Choosing moments to bound the energy of a nine-site piece of the square lattice in the Hubbard model

The sites, with one orbital each, lie on a square grid:

 1   2   3
 4   5   6   7
 8       9

The 10 nearest-neighbour bonds are 1–2–3, 4–5–6–7, 1–4, 2–5, 3–6, 4–8 and 6–9. The Hamiltonian is H = −t Σ hᵢⱼ + U Σ nᵢ↑nᵢ↓, where hᵢⱼ = Σσ (c†ᵢσ cⱼσ + h.c.) hops along a bond. Here t = 1 and U = 8, so energies are in units of t.

E₀ is the lowest energy of this finite lattice model with eight electrons. Which of 12 families of constraints raise a lower bound on it most?

Bounds are rounded outwards (lower ones down, upper ones up). Unless stated otherwise, gaps and percentages come from the printed numbers.

The one-electron levels are ±2.591, ±1.587, ±0.877 and 0 (three times), so eight free electrons leave an open shell, with two in the three orbitals at 0, at a total of −10.11. With the interaction, the best determinant found, which breaks spin symmetry with |n↑ − n↓| up to 0.97, gives E₀ ≤ −3.513, and a Lanczos vector of spin 0 over 15,876 determinants gives E₀ ≤ −4.470. Their difference, 0.957, serves as the correlation energy.

A ground state makes the matrix ⟨A†B⟩ positive semidefinite for A, B in any list of operators, and has ⟨A†(Σnᵢ − 8)⟩ = 0, so the least ⟨H⟩ under these conditions is a lower bound. The first list has 1, cᵢσ, nᵢ, nᵢ↑nᵢ↓, cᵢ↑cᵢ↓, the spins Sᵢ and their adjoints. Averaging over spin rotations and the symmetry (7↔9) leaves 218 unknown moments, and the bound is −10.110, which up to rounding is no better than dropping the interaction. No state has the optimal moments found. They make site 6 empty, single and double with probabilities p₀ = 0.0002, p₁ = 0.9998 and p₂ = 0.0000, for which Cauchy–Schwarz limits √(⟨h₃₆⟩² + ⟨h₅₆⟩² + ⟨h₆₇⟩² + ⟨h₆₉⟩²) to √(8p₁)(√p₀ + √p₂) = 0.04, yet they have √(0.738² + 0.761² + 1.165² + 1.165²) = 1.96.

At site 2 the equations of motion are
  [c₂↑, H] = −c₁↑ − c₃↑ − c₅↑ + 8n₂↓c₂↑,
  [n₂↓c₂↑, H] = 8n₂↓c₂↑ − (n₂↓c₁↑ − S⁻₂c₁↓ + c†₁↓c₂↑c₂↓) − (n₂↓c₃↑ − S⁻₂c₃↓ + c†₃↓c₂↑c₂↓) − (n₂↓c₅↑ − S⁻₂c₅↓ + c†₅↓c₂↑c₂↓).
They suggest some of these 12 candidates, each taken together with adjoints, spin-rotated images and i ↔ j:
- Hubbard operators: nᵢ↓cᵢ↑ on the 9 sites
- spin-flip hops: c†ᵢ↑cⱼ↓ on the 10 bonds
- triplet pairs: cᵢ↑cⱼ↑ on the 10 bonds
- spin-dressed electrons: Sᶻᵢcⱼ↑ + S⁻ᵢcⱼ↓ on the 10 bonds
- charge-dressed electrons: nᵢcⱼ↑ on the 10 bonds
- pair-dressed holes: c†ⱼ↓cᵢ↑cᵢ↓ on the 10 bonds
- spin-3/2 operators: S⁺ᵢcⱼ↓ on the 10 bonds
- assisted hops: Σσ (nᵢ,−σ − ½)c†ᵢσ cⱼσ on the 10 bonds
- distant spin dressings: Sᶻᵢcₖ↑ + S⁻ᵢcₖ↓ on the 13 pairs i, k two bonds apart
- distant hops: c†ᵢσ cₖσ′ on the 13 pairs i, k two bonds apart
- two-site density matrices: ρ ⪰ 0 on the 10 bonds
- three-site density matrices: ρ ⪰ 0 on the 17 connected triples

Each round tries every candidate left. The table gives the share of the remaining gap that it closes, and the best is kept. A row ends when its family is kept. We stop after six rounds. Figures for sets whose bounds aren't printed use unrounded values.

candidate | round 1 | round 2 | round 3 | round 4 | round 5 | round 6
Hubbard operators | 69%
spin-flip hops | <0.1% | 0% | 1% | 0% | 0% | <0.1%
triplet pairs | 0% | 0% | 0% | 0% | 0% | 0%
spin-dressed electrons | 0% | 50%
charge-dressed electrons | 31% | 16% | 8% | 5% | 7%
pair-dressed holes | 38% | 4% | 3% | 6% | 6% | 9%
spin-3/2 operators | 0% | 0% | 8% | 0.1% | 0.1% | <0.1%
assisted hops | 39% | 16% | 4% | 4% | 2% | 0.5%
distant spin dressings | 0% | 37% | 28% | 19%
distant hops | 0% | 0% | 6% | 0% | 0% | 0%
two-site density matrices | 35% | 20% | 4% | 0% | 0% | 0%
three-site density matrices | 67% | 43% | 34%

round | added | moments | largest block | seconds for the kept set | E₀ ≥ | gap/correlation energy
1 | Hubbard operators | 304 | 16 | 0.09 | −6.231 | 184%
2 | spin-dressed electrons | 657 | 34 | 0.3 | −5.356 | 93%
3 | three-site density matrices | 1490 | 34 | 2.6 | −5.058 | 61%
4 | distant spin dressings | 2113 | 55 | 5.3 | −4.949 | 50%
5 | charge-dressed electrons | 2685 | 73 | 10 | −4.916 | 47%
6 | pair-dressed holes | 3409 | 91 | 20 | −4.878 | 43%

The spin-dressed electrons work together with the Hubbard operators: they raise the bound by under 0.001 in round 1, but by 0.875 in round 2. Once the Hubbard operators are in, the gain from three-site density matrices falls from 3.752 to 0.763. Leaving one family out of the final set multiplies its gap by 2.1 (Hubbard operators), 1.67 (spin-dressed electrons), 1.12 (three-site density matrices), 1.26 (distant spin dressings), 1.10 (charge-dressed electrons) and 1.09 (pair-dressed holes).

Here are some uncertified moments of the optima found, beside the symmetry-averaged trial state's. Spin correlations are left out where the energy needn't fix them yet.

moment | round 1 | round 2 | round 6 | trial state
⟨n₁⟩ | 0.885 | 0.884 | 0.881 | 0.891
⟨n₂⟩ | 0.857 | 0.840 | 0.851 | 0.881
⟨n₃⟩ | 0.906 | 0.889 | 0.875 | 0.872
⟨n₄⟩ | 0.827 | 0.859 | 0.871 | 0.939
⟨n₅⟩ | 0.878 | 0.857 | 0.833 | 0.842
⟨n₁↑n₁↓⟩ | 0.016 | 0.022 | 0.022 | 0.024
⟨n₂↑n₂↓⟩ | 0.026 | 0.030 | 0.034 | 0.037
⟨n₃↑n₃↓⟩ | 0.017 | 0.022 | 0.022 | 0.021
⟨n₄↑n₄↓⟩ | 0.028 | 0.034 | 0.038 | 0.043
⟨n₅↑n₅↓⟩ | 0.018 | 0.027 | 0.028 | 0.026
⟨h₁₂⟩ | 0.783 | 0.744 | 0.747 | 0.814
⟨h₁₄⟩ | 0.794 | 0.708 | 0.620 | 0.500
⟨h₂₃⟩ | 0.784 | 0.772 | 0.751 | 0.644
⟨h₂₅⟩ | 0.686 | 0.616 | 0.564 | 0.425
⟨h₃₆⟩ | 0.722 | 0.664 | 0.623 | 0.592
⟨S₁·S₂⟩ | – | −0.285 | −0.269 | −0.403
⟨S₁·S₄⟩ | – | −0.273 | −0.158 | −0.176
⟨S₂·S₃⟩ | – | −0.315 | −0.268 | −0.224
⟨S₂·S₅⟩ | – | −0.207 | −0.090 | −0.089

The mean occupations per one-electron orbital, each rounded on its own, are:

level | round 1 | round 2 | round 6 | trial state
−2.591 | 1.769 | 1.708 | 1.660 | 1.631
−1.587 | 1.560 | 1.556 | 1.527 | 1.496
−0.877 | 1.321 | 1.392 | 1.411 | 1.357
0.000 | 0.924 | 0.865 | 0.862 | 0.836
0.877 | 0.484 | 0.392 | 0.352 | 0.476
1.587 | 0.093 | 0.228 | 0.265 | 0.303
2.591 | 0.002 | 0.128 | 0.199 | 0.228

With the multipliers checked in interval arithmetic, the families kept give −4.878 ≤ E₀ ≤ −4.470. For other values of U, here is the bracket with the first list and Hubbard operators, and the share of it that one more family closes.

U | −8 | −2 | 1 | 2 | 4 | 16
E₀ ≤ | −34.921 | −14.969 | −8.689 | −7.552 | −5.975 | −3.477
E₀ ≥ | −35.948 | −15.590 | −9.107 | −8.329 | −7.295 | −5.407
spin-flip hops | 0% | 0% | 0% | 0% | 0% | 0%
triplet pairs | 0% | 0% | 0% | 0% | 0% | 0%
spin-dressed electrons | 9% | 15% | 56% | 51% | 48% | 53%
charge-dressed electrons | 28% | 22% | 10% | 10% | 10% | 28%
pair-dressed holes | 23% | 18% | 8% | 6% | 4% | 2%
spin-3/2 operators | 0% | 0% | 0% | 0% | 0% | 0%
assisted hops | 0% | 0% | 0.1% | <0.1% | 2% | 40%
distant spin dressings | 4% | 18% | 50% | 45% | 39% | 35%
distant hops | 0% | 0% | <0.1% | 0% | 0% | 0%
two-site density matrices | <0.1% | 0% | 3% | 2% | 5% | 45%
three-site density matrices | 23% | 15% | 28% | 27% | 31% | 60%